# Aronszajn's intermediate Hamiltonians, which keep a few squares of a positive perturbation: 4 electrons in 4 orbitals of diaminocarbene

Diaminocarbene (CH₄N₂, SMILES N[C]N, with its heavy atoms numbered from the left). Bond lengths in Å: N1–C, C–N3 1.33; N3–H7 1.00. We keep 4 electrons in 4 localized RHF/cc-pVDZ orbitals, and freeze the other 20. Filled in the mean field: 1 = σ(N3–H7), 2 = π(C–N3). Empty: 3 = π*(N1–C–N3), 4 = σ*(N3–H7). The exchange integrals (pq|pq) listed below are rounded up, to keep the repulsion positive.

H = Σ h_pq E_pq + ½ Σ (pq|rs) (E_pq E_rs − δ_qr E_ps), where E_pq = a†_p↑ a_q↑ + a†_p↓ a_q↓. It is defined by these rounded integrals, in units of 5 millihartree, with h_pq = h_qp and (pq|rs) = (qp|rs) = (rs|pq). Any others are zero.
h11 = −526, h22 = −413, h33 = −209, h44 = −309, h14 = −57, h23 = −56
(11|11) = 156, (11|22) = 106, (11|33) = 65, (11|44) = 137, (22|22) = 119, (22|33) = 79, (22|44) = 97, (33|33) = 108, (33|44) = 61, (44|44) = 133
(12|12) = 9, (13|13) = 2, (14|14) = 34, (23|23) = 15, (24|24) = 5, (34|34) = 2
(11|14) = 12, (11|23) = 21, (22|14) = 25, (22|23) = 18, (33|14) = 12, (33|23) = −11, (44|14) = 3, (44|23) = 18
(12|13) = 4, (12|24) = 5, (12|34) = 3, (13|24) = 2, (13|34) = 1, (14|23) = 8, (24|34) = 2

Proved bounds are rounded outwards, and the gaps between them come from the printed numbers. Means, estimates and other approximate numbers below are rounded one at a time, so a list of them can miss its exact total in the last digit, and one that shows as zero may just be small.

Let E be the lowest energy of 4 electrons in a singlet. The plan is to write H = B + V, where B's spectrum is known and V is positive, and then to keep just enough of V. We use the whole space to decide what to keep. But the proof needs V's action on only a few states, so it also works when there are infinitely many, provided that B has only finitely many levels, and no continuum, below E. Write n1 = E_11, T12 = E_12 + E_21 and so on.

## A trial state

H is small enough to diagonalize numerically, so we use the ground state and its energy to choose a short trial state, allowing up to nine configurations and 30 determinants in all. For an upper bound, mix these configurations, where |2↑↓0⟩ means a†_1↑ a†_1↓ a†_2↑ a†_3↓ acting on the vacuum, and so on:
φ1 = |2200⟩
φ2 = |0202⟩
φ3 = |2020⟩
φ4 = |↑↑↓↓⟩ − 2|↑↓↑↓⟩ + |↑↓↓↑⟩ + |↓↑↑↓⟩ − 2|↓↑↓↑⟩ + |↓↓↑↑⟩
φ5 = |2↑↓0⟩ − |2↓↑0⟩
φ6 = |2002⟩
The determinant |2200⟩ has the energy −2·526 − 2·413 + 156 + 119 + 4·106 − 2·9 = −1197. By the Slater–Condon rules, the lower triangle of ⟨φi|H + 1197|φj⟩ is
φ1: 0
φ2: 34, 383
φ3: 15, 0, 247
φ4: 48, 30, 30, 3696
φ5: 0, 0, −58, −78, 208
φ6: 5, 9, 2, −18, 4, 296
Take ψ = 500 φ1 − 43 φ2 − 31 φ3 − 6 φ4 − 10 φ5 − 7 φ6. Then ⟨ψ|H + 1197|ψ⟩ = −1149452 and ⟨ψ|ψ⟩ = 253491, so E ≤ −1197 − 1149452/253491 ≤ −1201.53.

## Choosing the solvable part

Taking V to be the whole repulsion would leave a lowest energy of about −1935, which is far too low. So put only the repulsion of the density's fluctuation into V. That is ½ Σ (pq|rs) δE_pq δE_rs, with each δE measured from its mean in φ1, and an exact Cholesky factorization shows that it is a sum of squares. What it leaves of H is
−974 − 102.5 n1 − 37 n2 + 15.5 n3 + 72 n4 + 6.5 T14 + 15.5 T23
Squaring a_p ± a_q and its adjoint bounds each ±T_pq by n_p + n_q, by 4 − n_p − n_q, and so by 2. Use the first if φ1 has fewer than two electrons in p and q, the second if it has more, and otherwise 2. Putting those squares into V too leaves
B = −1018 − 102.5 n1 − 37 n2 + 15.5 n3 + 72 n4

From here on, measure energies from −1197, so that the upper bound from ψ is −4.53. With the occupations written in a row, the lowest of B's 20 singlet levels are
−100 for 2200, −47.5 for 2110, 5 for 2020, 9 for 2101, 18 for 1210
Each square that we keep will have rank one, so adding it to B can lift only one level past a given energy. So a tight bound needs a square for each level of B below E. If no level lies between E and the energy of ψ, that is two squares.

## Keeping one square

Since V = H − B is positive, the Cauchy–Schwarz inequality gives V ≥ V|ψ⟩⟨ψ|V/⟨ψ|V|ψ⟩. More generally, for several states u,
V ≥ Σ V|u_j⟩ (S⁻¹)_jk ⟨u_k|V, with S_jk = ⟨u_j|V|u_k⟩,
because the difference is (1 − R)† V (1 − R), for R = Σ |u_j⟩ (S⁻¹)_jk ⟨u_k|V. Call B plus the right-hand side H′. It acts on each u just as H does, so it is best to start with a good trial state.
For the normalized ψ, V has a mean of about 92.1, and Vψ has a length of about 97.7, with 94% of its weight on 2200 and 5.0% on 0202, leaving out any smaller parts.

The lowest levels of H′ are now about −47.52, −4.67 and 5.07. In its lowest state, the part of V that has been left out has a mean of about 151.47.

## The second square

Let w be the lowest state of H′, normalized, and V′ the part of V that is left out. Adding a state χ to the u raises the energy of w by ⟨χ|V′|w⟩²/⟨χ|V′|χ⟩, but the lowest level can't rise past the present second one. For each new square, we evaluate that formula for every configuration of up to six determinants that the u don't already span. The leading candidates are those in the top three, either by that formula or by their weight in w. Here are the leading candidates out of 20 configurations, with computed values.

|2200⟩: weight 0.001 in w, raises its energy by 0.62, new lowest level −47.32
|2↑↓0⟩ − |2↓↑0⟩: weight 0.999 in w, raises its energy by 151.47, new lowest level −4.68
|2020⟩: weight 0.000 in w, raises its energy by 6.83, new lowest level −46.33
|0202⟩: weight 0.000 in w, raises its energy by 0.00, new lowest level −47.52
|0↑↓2⟩ − |0↓↑2⟩: weight 0.000 in w, raises its energy by 6.03, new lowest level −43.80

Take χ1 = |2↑↓0⟩ − |2↓↑0⟩. For the normalized χ1, V has a mean of about 151.5, and Vχ1 has a length of about 162.7, with 87% of its weight on 2110, 6.4% on 2020 and 4.4% on 0112, leaving out any smaller parts.

The lowest levels of H′ are now about −4.68, −0.14 and 9.00. In its lowest state, the part of V that has been left out has a mean of about 0.40.
The lowest level is now within about 12% of the upper bound, which is our rule for stopping.

## Proving the bound

Completing squares in two different orders shows that the number of levels of H′ below L is the number of levels of B below L, less the number of negative eigenvalues of the Weinstein–Aronszajn matrix
W_jk = S_jk + ⟨u_j|V (B − L)⁻¹ V|u_k⟩.
Take L = −4.68, which has two levels of B below it. With the states as written, and not normalized, the lower triangle of W is about
ψ: −1882
χ1: −499, −403
Gaussian elimination in exact arithmetic, on the unrounded matrix, gives pivots of about −1882 and −271, of which two are negative. So H′ has no level below L, and E ≥ −1197 − 4.68 = −1201.68.

## Result

So −1201.68 ≤ E ≤ −1201.53 is proved for this Hamiltonian. The window is 0.15 wide (about 0.75 millihartree), against the 4.53 by which the upper bound lies below the mean-field determinant. Diagonalizing in floating point gives E ≈ −1201.59, which isn't part of the proof.

# The same method for 5 electrons in 4 orbitals of the radical [CH2]S[SiH3] with its H4–C–S–Si dihedral at 180°

The radical CH₅SSi (SMILES [CH2]S[SiH3]), turned about its C–S bond so that the dihedral H4–C–S–Si is 180° (from 179°). Bond lengths in Å: C–S 1.70. We keep 5 electrons in 4 localized ROHF/6-31G* orbitals of the doublet, and freeze the other 36. Filled in the mean field: 1 = σ(C–S), 2 = p(S). Half filled: 3 = p(C). Empty: 4 = σ*(C–S). The exchange integrals (pq|pq) listed below are rounded up, to keep the repulsion positive.

H = Σ h_pq E_pq + ½ Σ (pq|rs) (E_pq E_rs − δ_qr E_ps), where E_pq = a†_p↑ a_q↑ + a†_p↓ a_q↓. It is defined by these rounded integrals, in units of 5 millihartree, with h_pq = h_qp and (pq|rs) = (qp|rs) = (rs|pq). Any others are zero.
h11 = −525, h22 = −380, h33 = −350, h44 = −341, h12 = 1, h13 = 1, h14 = −9, h23 = −20, h24 = −1, h34 = 3
(11|11) = 131, (11|22) = 81, (11|33) = 87, (11|44) = 110, (22|22) = 86, (22|33) = 61, (22|44) = 77, (33|33) = 100, (33|44) = 85, (44|44) = 103
(12|12) = 7, (13|13) = 6, (14|14) = 25, (23|23) = 10, (24|24) = 5, (34|34) = 5
(11|14) = 9, (11|23) = 8, (11|34) = −1, (22|13) = 1, (22|14) = −10, (22|23) = −8, (22|34) = −1, (33|12) = −1, (33|13) = −3, (33|14) = 19, (33|23) = 15, (33|24) = 1, (44|14) = 9, (44|23) = 5
(12|13) = 3, (12|24) = −3, (12|34) = 3, (13|14) = −1, (13|23) = −1, (13|24) = 1, (13|34) = 4, (14|23) = 11, (14|24) = 1, (14|34) = 1, (23|34) = 1

Let E be the lowest energy of 5 electrons in a doublet.

## A trial state

H is small enough to diagonalize numerically, so we use the ground state and its energy to choose a short trial state, allowing up to nine configurations and 30 determinants in all. For an upper bound, mix these configurations, where |22↑0⟩ means a†_1↑ a†_1↓ a†_2↑ a†_2↓ a†_3↑ acting on the vacuum, and so on:
φ1 = |22↑0⟩
φ2 = |02↑2⟩
φ3 = |↑↑2↓⟩ − |↓↑2↑⟩
φ4 = |↑2↑↓⟩ − 2|↑2↓↑⟩ + |↓2↑↑⟩
φ5 = |20↑2⟩
φ6 = |2↑20⟩
The determinant |22↑0⟩ has the energy −2·525 − 2·380 − 350 + 131 + 86 + 4·81 + 2·87 + 2·61 − 2·7 − 6 − 10 = −1353. By the Slater–Condon rules, the lower triangle of ⟨φi|H + 1353|φj⟩ is
φ1: 0
φ2: 25, 325
φ3: 21, 19, 478
φ4: −12, 12, −9, 849
φ5: 5, 7, −4, 0, 228
φ6: 0, 0, −51, −9, 0, 57
Take ψ = 200 φ1 − 15 φ2 − 9 φ3 + 3 φ4 − 4 φ5 − 7 φ6. Then ⟨ψ|H + 1353|ψ⟩ = −123035 and ⟨ψ|ψ⟩ = 40506, so E ≤ −1353 − 123035/40506 ≤ −1356.03.

## Choosing the solvable part

Taking V to be the whole repulsion would leave a lowest energy of about −2174, which is far too low. So put only the repulsion of the density's fluctuation into V. That is ½ Σ (pq|rs) δE_pq δE_rs, with each δE measured from its mean in φ1, and an exact Cholesky factorization shows that it is a sum of squares. What it leaves of H is
−1104 − 98.5 n1 − 39 n2 − 14.5 n3 + 49 n4 + T13 − 1.5 T14 − 10 T23 − 0.5 T24 − 0.5 T34
Squaring a_p ± a_q and its adjoint bounds each ±T_pq by n_p + n_q, by 4 − n_p − n_q, and so by 2. Use the first if φ1 has fewer than two electrons in p and q, the second if it has more, and otherwise 2. Putting those squares into V too leaves
B = −1152 − 97.5 n1 − 29 n2 − 4 n3 + 48.5 n4

From here on, measure energies from −1353, so that the upper bound from ψ is −3.03. With the occupations written in a row, the lowest of B's 20 doublet levels are
−56 for 2210, −31 for 2120, −3.5 for 2201, 21.5 for 2111 (two states), 37.5 for 1220, 46.5 for 2021
Each square that we keep will have rank one, so adding it to B can lift only one level past a given energy. So a tight bound needs a square for each level of B below E. If no level lies between E and the energy of ψ, that is three squares.

## Keeping one square

For the normalized ψ, V has a mean of about 50.4, and Vψ has a length of about 56.1, with 88% of its weight on 2210, 9.6% on 0212 and 1.7% on 1121, leaving out any smaller parts.

The lowest levels of H′ are now about −31.01, −3.61 and −3.07. In its lowest state, the part of V that has been left out has a mean of about 88.00.

## The second square

Here are the leading candidates out of 20 configurations, with computed values.

|22↑0⟩: weight 0.001 in w, raises its energy by 0.84, new lowest level −30.48
|2↑20⟩: weight 0.999 in w, raises its energy by 88.00, new lowest level −3.61
2|↑↑2↓⟩ − |↑↓2↑⟩ − |↓↑2↑⟩: weight 0.000 in w, raises its energy by 7.56, new lowest level −26.93
|02↑2⟩: weight 0.000 in w, raises its energy by 0.00, new lowest level −31.01
|0↑22⟩: weight 0.000 in w, raises its energy by 5.04, new lowest level −27.71

Take χ1 = |2↑20⟩. For the normalized χ1, V has a mean of about 88.0, and Vχ1 has a length of about 99.5, with 78% of its weight on 2120, 13% on 1121, 6.3% on 0122 and 2.0% on 1211, leaving out any smaller parts.

The lowest levels of H′ are now about −3.61, −3.07 and 21.46. In its lowest state, the part of V that has been left out has a mean of about 62.13.

## The third square

|22↑0⟩: weight 0.195 in w, raises its energy by 0.06, new lowest level −3.58
|220↑⟩: weight 0.802 in w, raises its energy by 62.07, new lowest level −3.17
|2↑↓↑⟩ − |2↓↑↑⟩: weight 0.001 in w, raises its energy by 2.51, new lowest level −3.13
2|↑↑↓2⟩ − |↑↓↑2⟩ − |↓↑↑2⟩: weight 0.000 in w, raises its energy by 1.28, new lowest level −3.26
|02↑2⟩: weight 0.001 in w, raises its energy by 0.02, new lowest level −3.60

Take χ2 = |220↑⟩, which raises the energy of w the most, since we choose by that while the second level is below the upper bound. For the normalized χ2, V has a mean of about 76.5, and Vχ2 has a length of about 80.7, with 90% of its weight on 2201, 3.4% on 1112, 3.1% on 2111 and 1.5% on 2021, leaving out any smaller parts.

The lowest levels of H′ are now about −3.17, 20.36 and 21.46. In its lowest state, the part of V that has been left out has a mean of about 0.30.
The lowest level is now within about 12% of the upper bound, which is our rule for stopping.

## Proving the bound

Take L = −3.18, which has three levels of B below it. With the states as written, and not normalized, the lower triangle of W is about
ψ: −6251
χ1: −166, −177
χ2: 10335, 242, −18199
Gaussian elimination in exact arithmetic, on the unrounded matrix, gives pivots of about −6251, −173 and −1107, of which three are negative. So H′ has no level below L, and E ≥ −1353 − 3.18 = −1356.18.

## Result

So −1356.18 ≤ E ≤ −1356.03 is proved for this Hamiltonian. The window is 0.15 wide (about 0.75 millihartree), against the 3.03 by which the upper bound lies below the mean-field determinant. Diagonalizing in floating point gives E ≈ −1356.09, which isn't part of the proof.

# The same method for 5 electrons in 4 orbitals of the radical [CH2]S[SiH3] with its H4–C–S–Si dihedral at 90°

The radical CH₅SSi (SMILES [CH2]S[SiH3]), turned about its C–S bond so that the dihedral H4–C–S–Si is 90° (from 179°). Bond lengths in Å: C–S 1.70. We keep 5 electrons in 4 localized ROHF/6-31G* orbitals of the doublet, and freeze the other 36. Filled in the mean field: 1 = σ(C–S), 2 = p(S). Half filled: 3 = p(C). Empty: 4 = σ*(C–S). The exchange integrals (pq|pq) listed below are rounded up, to keep the repulsion positive.

H = Σ h_pq E_pq + ½ Σ (pq|rs) (E_pq E_rs − δ_qr E_ps), where E_pq = a†_p↑ a_q↑ + a†_p↓ a_q↓. It is defined by these rounded integrals, in units of 10 millihartree, with h_pq = h_qp and (pq|rs) = (qp|rs) = (rs|pq). Any others are zero.
h11 = −261, h22 = −185, h33 = −176, h44 = −169, h13 = −1, h14 = −2, h23 = 1, h34 = 1
(11|11) = 66, (11|22) = 39, (11|33) = 44, (11|44) = 55, (22|22) = 45, (22|33) = 27, (22|44) = 38, (33|33) = 51, (33|44) = 42, (44|44) = 52
(12|12) = 3, (13|13) = 4, (14|14) = 13, (23|23) = 1, (24|24) = 2, (34|34) = 3
(11|13) = 1, (11|14) = 5, (11|23) = −1, (22|13) = 1, (22|14) = −7, (22|23) = 1, (22|34) = −1, (33|13) = −1, (33|14) = 10, (33|23) = −1, (33|34) = 1, (44|13) = 1, (44|14) = 4
(12|24) = −2, (13|14) = −1, (13|34) = 2, (14|23) = −1, (14|34) = 1

Let E be the lowest energy of 5 electrons in a doublet.

## A trial state

H is small enough to diagonalize numerically, so we use the ground state and its energy to choose a short trial state, allowing up to nine configurations and 30 determinants in all. For an upper bound, mix these configurations, where |22↑0⟩ means a†_1↑ a†_1↓ a†_2↑ a†_2↓ a†_3↑ acting on the vacuum, and so on:
φ1 = |22↑0⟩
φ2 = |02↑2⟩
φ3 = |↑2↑↓⟩ − 2|↑2↓↑⟩ + |↓2↑↑⟩
φ4 = |2↑20⟩
φ5 = |20↑2⟩
φ6 = |↑220⟩
The determinant |22↑0⟩ has the energy −2·261 − 2·185 − 176 + 66 + 45 + 4·39 + 2·44 + 2·27 − 2·3 − 4 − 1 = −670. By the Slater–Condon rules, the lower triangle of ⟨φi|H + 670|φj⟩ is
φ1: 0
φ2: 13, 165
φ3: −6, 6, 435
φ4: 1, 0, 0, 24
φ5: 2, 3, 0, 0, 111
φ6: −1, −1, 3, 0, 0, 48
Take ψ = 200 φ1 − 16 φ2 + 3 φ3 − 8 φ4 − 3 φ5 + 4 φ6. Then ⟨ψ|H + 670|ψ⟩ = −48230 and ⟨ψ|ψ⟩ = 40399, so E ≤ −670 − 48230/40399 ≤ −671.19.

## Choosing the solvable part

Taking V to be the whole repulsion would leave a lowest energy of about −1068, which is far too low. So put only the repulsion of the density's fluctuation into V. That is ½ Σ (pq|rs) δE_pq δE_rs, with each δE measured from its mean in φ1, and an exact Cholesky factorization shows that it is a sum of squares. What it leaves of H is
−545.5 − 50 n1 − 15.5 n2 − 12.5 n3 + 24 n4 + 1.5 T13 − 0.5 T14
Squaring a_p ± a_q and its adjoint bounds each ±T_pq by n_p + n_q, by 4 − n_p − n_q, and so by 2. Use the first if φ1 has fewer than two electrons in p and q, the second if it has more, and otherwise 2. Putting those squares into V too leaves
B = −552.5 − 48.5 n1 − 15.5 n2 − 11 n3 + 24 n4

From here on, measure energies from −670, so that the upper bound from ψ is −1.19. With the occupations written in a row, the lowest of B's 20 doublet levels are
−21.5 for 2210, −17 for 2120, 13.5 for 2201, 16 for 1220, 18 for 2111 (two states)
Each square that we keep will have rank one, so adding it to B can lift only one level past a given energy. So a tight bound needs a square for each level of B below E. If no level lies between E and the energy of ψ, that is two squares.

## Keeping one square

For the normalized ψ, V has a mean of about 19.3, and Vψ has a length of about 22.5, with 80% of its weight on 2210 and 18% on 0212, leaving out any smaller parts.

The lowest levels of H′ are now about −17.01, −1.23 and 13.51. In its lowest state, the part of V that has been left out has a mean of about 41.05.

## The second square

Here are the leading candidates out of 20 configurations, with computed values.

|22↑0⟩: weight 0.002 in w, raises its energy by 8.12, new lowest level −10.96
|2↑20⟩: weight 0.998 in w, raises its energy by 41.04, new lowest level −1.23
2|↑↑2↓⟩ − |↑↓2↑⟩ − |↓↑2↑⟩: weight 0.000 in w, raises its energy by 5.57, new lowest level −13.97
|02↑2⟩: weight 0.000 in w, raises its energy by 0.00, new lowest level −17.00

Take χ1 = |2↑20⟩. For the normalized χ1, V has a mean of about 41.0, and Vχ1 has a length of about 48.2, with 72% of its weight on 2120, 20% on 1121 and 7.3% on 0122, leaving out any smaller parts.

The lowest levels of H′ are now about −1.23, 13.39 and 13.51. In its lowest state, the part of V that has been left out has a mean of about 0.03.
The lowest level is now within about 12% of the upper bound, which is our rule for stopping.

## Proving the bound

Take L = −1.24, which has two levels of B below it. With the states as written, and not normalized, the lower triangle of W is about
ψ: −243
χ1: 24.6, −55.7
Gaussian elimination in exact arithmetic, on the unrounded matrix, gives pivots of about −243 and −53, of which two are negative. So H′ has no level below L, and E ≥ −670 − 1.24 = −671.24.

## Result

So −671.24 ≤ E ≤ −671.19 is proved for this Hamiltonian. The window is 0.05 wide (about 0.50 millihartree), against the 1.19 by which the upper bound lies below the mean-field determinant. Diagonalizing in floating point gives E ≈ −671.22, which isn't part of the proof.

# The same method for 5 electrons in 4 orbitals of the radical [CH2]S[SiH3] with its H4–C–S–Si dihedral at 60°

The radical CH₅SSi (SMILES [CH2]S[SiH3]), turned about its C–S bond so that the dihedral H4–C–S–Si is 60° (from 179°). Bond lengths in Å: C–S 1.70. We keep 5 electrons in 4 localized ROHF/6-31G* orbitals of the doublet, and freeze the other 36. Filled in the mean field: 1 = σ(C–S), 2 = p(S). Half filled: 3 = p(C). Empty: 4 = σ*(C–S). The exchange integrals (pq|pq) listed below are rounded up, to keep the repulsion positive.

H = Σ h_pq E_pq + ½ Σ (pq|rs) (E_pq E_rs − δ_qr E_ps), where E_pq = a†_p↑ a_q↑ + a†_p↓ a_q↓. It is defined by these rounded integrals, in units of 10 millihartree, with h_pq = h_qp and (pq|rs) = (qp|rs) = (rs|pq). Any others are zero.
h11 = −262, h22 = −187, h33 = −175, h44 = −169, h14 = −3, h23 = 5, h24 = 1, h34 = 1
(11|11) = 66, (11|22) = 40, (11|33) = 44, (11|44) = 55, (22|22) = 44, (22|33) = 28, (22|44) = 38, (33|33) = 51, (33|44) = 42, (44|44) = 52
(12|12) = 3, (13|13) = 3, (14|14) = 13, (23|23) = 2, (24|24) = 2, (34|34) = 3
(11|14) = 4, (11|23) = −2, (22|14) = −6, (22|23) = 3, (22|34) = −1, (33|13) = −1, (33|14) = 10, (33|23) = −5, (33|34) = 1, (44|13) = 1, (44|14) = 4, (44|23) = −2
(12|13) = −1, (12|24) = −2, (12|34) = −1, (13|14) = −1, (13|34) = 2, (14|23) = −3, (14|34) = 1

Let E be the lowest energy of 5 electrons in a doublet.

## A trial state

H is small enough to diagonalize numerically, so we use the ground state and its energy to choose a short trial state, allowing up to nine configurations and 30 determinants in all. For an upper bound, mix these configurations, where |22↑0⟩ means a†_1↑ a†_1↓ a†_2↑ a†_2↓ a†_3↑ acting on the vacuum, and so on:
φ1 = |22↑0⟩
φ2 = |02↑2⟩
φ3 = |↑↑2↓⟩ − |↓↑2↑⟩
φ4 = |↑2↑↓⟩ − 2|↑2↓↑⟩ + |↓2↑↑⟩
φ5 = |2↑↑↓⟩ − |2↓↑↑⟩
φ6 = |↑220⟩
φ7 = |20↑2⟩
φ8 = |2↑20⟩
The determinant |22↑0⟩ has the energy −2·262 − 2·187 − 175 + 66 + 44 + 4·40 + 2·44 + 2·28 − 2·3 − 3 − 2 = −670. By the Slater–Condon rules, the lower triangle of ⟨φi|H + 670|φj⟩ is
φ1: 0
φ2: 13, 162
φ3: −6, −5, 233
φ4: −6, 6, 3, 420
φ5: −2, 0, −2, 0, 95
φ6: 1, −1, 1, 3, 1, 49
φ7: 2, 3, 1, 0, −2, 0, 111
φ8: 0, 0, −28, 3, 2, 0, 0, 27
Take ψ = 200 φ1 − 16 φ2 + 5 φ3 + 3 φ4 + 4 φ5 − 5 φ6 − 3 φ7 + 5 φ8. Then ⟨ψ|H + 670|ψ⟩ = −55534 and ⟨ψ|ψ⟩ = 40451, so E ≤ −670 − 55534/40451 ≤ −671.37.

## Choosing the solvable part

Taking V to be the whole repulsion would leave a lowest energy of about −1075, which is far too low. So put only the repulsion of the density's fluctuation into V. That is ½ Σ (pq|rs) δE_pq δE_rs, with each δE measured from its mean in φ1, and an exact Cholesky factorization shows that it is a sum of squares. What it leaves of H is
−549.5 − 48.5 n1 − 16.5 n2 − 9.5 n3 + 24 n4 − T13 − T14 + 3.5 T23 + T24
Squaring a_p ± a_q and its adjoint bounds each ±T_pq by n_p + n_q, by 4 − n_p − n_q, and so by 2. Use the first if φ1 has fewer than two electrons in p and q, the second if it has more, and otherwise 2. Putting those squares into V too leaves
B = −571.5 − 47.5 n1 − 13 n2 − 5 n3 + 24 n4

From here on, measure energies from −670, so that the upper bound from ψ is −1.37. With the occupations written in a row, the lowest of B's 20 doublet levels are
−27.5 for 2210, −19.5 for 2120, 1.5 for 2201, 9.5 for 2111 (two states), 15 for 1220
Each square that we keep will have rank one, so adding it to B can lift only one level past a given energy. So a tight bound needs a square for each level of B below E. If no level lies between E and the energy of ψ, that is two squares.

## Keeping one square

For the normalized ψ, V has a mean of about 25.0, and Vψ has a length of about 27.8, with 88% of its weight on 2210 and 11% on 0212, leaving out any smaller parts.

The lowest levels of H′ are now about −19.51, −1.41 and 1.50. In its lowest state, the part of V that has been left out has a mean of about 46.49.

## The second square

Here are the leading candidates out of 20 configurations, with computed values.

|22↑0⟩: weight 0.001 in w, raises its energy by 0.74, new lowest level −19.01
|2↑20⟩: weight 0.999 in w, raises its energy by 46.49, new lowest level −1.41
|↑↓2↑⟩ − |↓↑2↑⟩: weight 0.000 in w, raises its energy by 2.90, new lowest level −17.84
2|↑↑2↓⟩ − |↑↓2↑⟩ − |↓↑2↑⟩: weight 0.000 in w, raises its energy by 4.30, new lowest level −17.26
|02↑2⟩: weight 0.000 in w, raises its energy by 0.00, new lowest level −19.50

Take χ1 = |2↑20⟩. For the normalized χ1, V has a mean of about 46.5, and Vχ1 has a length of about 52.6, with 78% of its weight on 2120, 14% on 1121 and 6.1% on 0122, leaving out any smaller parts.

The lowest levels of H′ are now about −1.41, 1.50 and 9.05. In its lowest state, the part of V that has been left out has a mean of about 0.02.
The lowest level is now within about 12% of the upper bound, which is our rule for stopping.

## Proving the bound

Take L = −1.41, which has two levels of B below it. With the states as written, and not normalized, the lower triangle of W is about
ψ: −163
χ1: −33.1, −62.9
Gaussian elimination in exact arithmetic, on the unrounded matrix, gives pivots of about −163 and −56, of which two are negative. So H′ has no level below L, and E ≥ −670 − 1.41 = −671.41.

## Result

So −671.41 ≤ E ≤ −671.37 is proved for this Hamiltonian. The window is 0.04 wide (about 0.40 millihartree), against the 1.37 by which the upper bound lies below the mean-field determinant. Diagonalizing in floating point gives E ≈ −671.39, which isn't part of the proof.

# The same method for two C–N π bonds and one lone pair of formyl cyanide

Formyl cyanide (C₂HNO, SMILES O=CC#N, with its heavy atoms numbered from the left). It lies in the xy plane. Bond lengths in Å: C3–N 1.15. We keep 6 electrons in 5 localized RHF/6-31G orbitals, and freeze the other 22. Filled in the mean field: 1 = p(O), 2 = πz(C3–N), 3 = π(C3–N). Empty: 4 = πz*(C3–N), 5 = π*(C3–N). The exchange integrals (pq|pq) listed below are rounded up, to keep the repulsion positive.

H = Σ h_pq E_pq + ½ Σ (pq|rs) (E_pq E_rs − δ_qr E_ps), where E_pq = a†_p↑ a_q↑ + a†_p↓ a_q↓. It is defined by these rounded integrals, in units of 5 millihartree, with h_pq = h_qp and (pq|rs) = (qp|rs) = (rs|pq). Any others are zero.
h11 = −416, h22 = −471, h33 = −471, h44 = −399, h55 = −397, h13 = −1, h15 = −1, h24 = 3, h35 = 1
(11|11) = 152, (11|22) = 38, (11|33) = 37, (11|44) = 39, (11|55) = 40, (22|22) = 102, (22|33) = 95, (22|44) = 105, (22|55) = 97, (33|33) = 105, (33|44) = 99, (33|55) = 106, (44|44) = 113, (44|55) = 104, (55|55) = 113
(13|13) = 1, (15|15) = 1, (23|23) = 5, (24|24) = 32, (25|25) = 4, (34|34) = 4, (35|35) = 33, (45|45) = 5
(11|15) = −3, (11|24) = 7, (11|35) = 7, (22|15) = 1, (22|24) = −4, (22|35) = −4, (33|13) = −1, (33|15) = 1, (33|24) = −6, (33|35) = −7, (44|15) = 1, (44|24) = −6, (44|35) = −6, (55|15) = 1, (55|24) = −4, (55|35) = −4
(13|24) = 1, (13|35) = 1, (23|45) = 4, (24|35) = 26, (25|34) = 3

Let E be the lowest energy of 6 electrons in a singlet.

## A trial state

H is small enough to diagonalize numerically, so we use the ground state and its energy to choose a short trial state, allowing up to nine configurations and 30 determinants in all. For an upper bound, mix these configurations, where |2↑2↓0⟩ means a†_1↑ a†_1↓ a†_2↑ a†_3↑ a†_3↓ a†_4↓ acting on the vacuum, and so on:
φ1 = |22200⟩
φ2 = |2↑↑↓↓⟩ + |2↑↓↑↓⟩ − 2|2↑↓↓↑⟩ − 2|2↓↑↑↓⟩ + |2↓↑↓↑⟩ + |2↓↓↑↑⟩
φ3 = |22002⟩
φ4 = |20220⟩
φ5 = |20022⟩
φ6 = |22020⟩
φ7 = |20202⟩
φ8 = |2↑2↓0⟩ − |2↓2↑0⟩
φ9 = |22↑0↓⟩ − |22↓0↑⟩
The determinant |22200⟩ has the energy −2·416 − 2·471 − 2·471 + 152 + 102 + 105 + 4·38 + 4·37 + 4·95 − 2·1 − 2·5 = −1689. By the Slater–Condon rules, the lower triangle of ⟨φi|H + 1689|φj⟩ is
φ1: 0
φ2: −156, 2550
φ3: 33, −132, 178
φ4: 32, −132, 0, 177
φ5: 0, −156, 32, 33, 363
φ6: 4, 24, 5, 5, 4, 148
φ7: 4, 24, 5, 5, 4, 0, 153
φ8: 2, 12, 0, −2, 0, 0, 0, 236
φ9: 0, −18, 6, 0, 0, 0, 0, 96, 238
Take ψ = 200 φ1 + 9 φ2 − 29 φ3 − 28 φ4 + 9 φ5 − 5 φ6 − 5 φ7 − 3 φ8 + 2 φ9. Then ⟨ψ|H + 1689|ψ⟩ = −712176 and ⟨ψ|ψ⟩ = 42754, so E ≤ −1689 − 712176/42754 ≤ −1705.65.

## Choosing the solvable part

Taking V to be the whole repulsion would leave a lowest energy of about −2716, which is far too low. So put only the repulsion of the density's fluctuation into V. That is ½ Σ (pq|rs) δE_pq δE_rs, with each δE measured from its mean in φ1, and an exact Cholesky factorization shows that it is a sum of squares. What it leaves of H is
−1398 − 39 n1 − 72.5 n2 − 71 n3 + 10 n4 + 11 n5 − 2.5 T13 − 2.5 T15 + 2 T24 − 1.5 T35
Squaring a_p ± a_q and its adjoint bounds each ±T_pq by n_p + n_q, by 4 − n_p − n_q, and so by 2. Use the first if φ1 has fewer than two electrons in p and q, the second if it has more, and otherwise 2. Putting those squares into V too leaves
B = −1420 − 36.5 n1 − 72.5 n2 − 68.5 n3 + 10 n4 + 11 n5

From here on, measure energies from −1689, so that the upper bound from ψ is −16.65. With the occupations written in a row, the lowest of B's 50 singlet levels are
−86 for 22200, −39.5 for 12210, −38.5 for 12201, −7.5 for 22110, −6.5 for 22101, −3.5 for 21210
Each square that we keep will have rank one, so adding it to B can lift only one level past a given energy. So a tight bound needs a square for each level of B below E. If no level lies between E and the energy of ψ, that is three squares.

## Keeping one square

For the normalized ψ, V has a mean of about 58.7, and Vψ has a length of about 72.2, with 87% of its weight on 22200, 4.7% on 21111, 3.3% on 20220 and 3.1% on 22002, leaving out any smaller parts.

The lowest levels of H′ are now about −39.50, −38.53 and −16.93. In its lowest state, the part of V that has been left out has a mean of about 166.50.

## The second square

Here are the leading candidates out of 50 configurations, with computed values.

|22200⟩: weight 0.000 in w, raises its energy by 0.00, new lowest level −39.50
|22↑↓0⟩ − |22↓↑0⟩: weight 0.000 in w, raises its energy by 0.05, new lowest level −39.48
|↑22↓0⟩ − |↓22↑0⟩: weight 1.000 in w, raises its energy by 166.50, new lowest level −38.53
|↑20↓2⟩ − |↓20↑2⟩: weight 0.000 in w, raises its energy by 5.78, new lowest level −38.53
|↑↓↑2↓⟩ − |↑↓↓2↑⟩ − |↓↑↑2↓⟩ + |↓↑↓2↑⟩: weight 0.000 in w, raises its energy by 5.46, new lowest level −38.53

Take χ1 = |↑22↓0⟩ − |↓22↑0⟩. For the normalized χ1, V has a mean of about 166.5, and Vχ1 has a length of about 174.8, with 91% of its weight on 12210, 4.0% on 11121 and 3.6% on 12012, leaving out any smaller parts.

The lowest levels of H′ are now about −38.53, −16.93 and −7.51. In its lowest state, the part of V that has been left out has a mean of about 166.13.

## The third square

|22200⟩: weight 0.002 in w, raises its energy by 0.00, new lowest level −38.53
|22002⟩: weight 0.000 in w, raises its energy by 0.01, new lowest level −38.53
|↑220↓⟩ − |↓220↑⟩: weight 0.998 in w, raises its energy by 166.13, new lowest level −16.98
2|↑↑↓↓2⟩ − |↑↓↑↓2⟩ − |↑↓↓↑2⟩ − |↓↑↑↓2⟩ − |↓↑↓↑2⟩ + 2|↓↓↑↑2⟩: weight 0.000 in w, raises its energy by 4.89, new lowest level −36.45
|↑022↓⟩ − |↓022↑⟩: weight 0.000 in w, raises its energy by 5.39, new lowest level −36.11

Take χ2 = |↑220↓⟩ − |↓220↑⟩. For the normalized χ2, V has a mean of about 166.5, and Vχ2 has a length of about 174.1, with 91% of its weight on 12201, 4.0% on 11112 and 3.4% on 10221, leaving out any smaller parts.

The lowest levels of H′ are now about −16.98, −7.51 and −6.49. In its lowest state, the part of V that has been left out has a mean of about 0.90.
The lowest level is now within about 12% of the upper bound, which is our rule for stopping.

## Proving the bound

Take L = −16.99, which has three levels of B below it. With the states as written, and not normalized, the lower triangle of W is about
ψ: −2553
χ1: 0, −2078
χ2: 2263, 0, −2200
Gaussian elimination in exact arithmetic, on the unrounded matrix, gives pivots of about −2553, −2078 and −194, of which three are negative. So H′ has no level below L, and E ≥ −1689 − 16.99 = −1705.99.

## Result

So −1705.99 ≤ E ≤ −1705.65 is proved for this Hamiltonian. The window is 0.34 wide (about 1.7 millihartree), against the 16.65 by which the upper bound lies below the mean-field determinant. Diagonalizing in floating point gives E ≈ −1705.82, which isn't part of the proof.